A Delsarte–Yudin test of the axes through the roots of D₉ as a ground state of exp(−2r)/r on ℝP⁸

N = 72 undirected axes in ℝ⁹ act as classical particles. Two at an angle θ have the distance r = sin θ. The energy E sums exp(−2r)/r over all 2556 pairs, and E₀ is its minimum. The candidate is the axes through the vectors in ℝ⁹ with 2 entries ±1 and any others 0, normalized.

Bounds are rounded outwards (lower ones down, upper ones up). Unlike other decimals, differences from a bound (also as percentages) use its printed value.

A vector that shares j nonzero positions with a given one, i of them with the opposite sign, can be chosen in C(2, j) C(j, i) C(7, 2 − j) 2^(2 − j) ways, and the inner product is (j − 2i)/2. Opposite points share an axis, so the counts at ± each inner product are added and halved.

Write exp(−2r)/r as f(t), with t = cos²θ. The zonal polynomials of ℝP⁸ are P₁ = (9t − 1)/8, P₂ = (143t² − 66t + 3)/80, P₃ = (221t³ − 195t² + 39t − 1)/64, … Decimals are calculated from unrounded values, and then rounded.
t | partners n | f | P₁ | P₂ | P₃
0 | 43 | 0.1353353 | −1/8 | 3/80 | −1/64
1/4 | 28 | 0.204291 | 5/32 | −73/1280 | 1/4096
So E/N = ½ Σ n f = 5.769783. The candidate's structure factors S_k = 1 + Σ n P_k are S₁ = 0, S₂ = 65/64, S₃ = 343/1024, so it's a 1-design. Any configuration's S_k are sums of squares, and for h = Σ c_k P_k,
2E/N = 72c₀ − h(1) + Σ n (f − h) + Σ_(k≥1) c_k S_k.
A bound needs h ≤ f and c₁, c₂, … ≥ 0.

Interpolating f at its own 0, 1/4, 1/4 gives Newton coefficients 0.1353353, 0.2758229, 0.3850641, and h = 0.1669547 + 0.3175811 P₁ + 0.2154205 P₂. It proves E₀/N ≥ 5.6603, and misses the candidate by (c₂S₂)/2 ≈ 0.109.

In an ideal 2-design, the 71 partners would have Σt = 7, Σt² = 13/11. Radau quadrature puts them at 0 and the root of 77t − 13, with weights 29.54, 41.46. The divided differences of f at 0, 13/77, 13/77 are
order 0: 0.1353353, 0.1771235, 0.1771235
order 1: 0.2475148, 0.3008324
order 2: 0.3158042
Newton's products expand as
t = 1/9 + (8/9) P₁
t(t − 13/77) = 8/693 + (2344/9009) P₁ + (80/143) P₂
So h = 0.1664826 + 0.3021804 P₁ + 0.1766737 P₂. The slack f − h = t(t − 13/77)² f⁽³⁾(ξ)/6 is nonnegative, like every derivative of f. Hence E₀/N ≥ (72c₀ − h(1))/2 ≈ (72 × 0.1664826 − 0.6453367)/2, and
5.6707 ≤ E₀/N ≤ 5.7698.

These bounds differ by 0.0991, which is 39% of the 0.254 saved over random positions. Of the slack, 9.4% comes from t = 1/4 and 90.6% from S₂. The candidate is not a ground state: numerical descent reaches a verified E/N ≤ 5.6751, which is below the candidate's E/N by 0.0947, or 96% of the gap. So 5.6707 ≤ E₀/N ≤ 5.6751.

Lower degrees give 5.59 (degree 1, contacts at 0.099).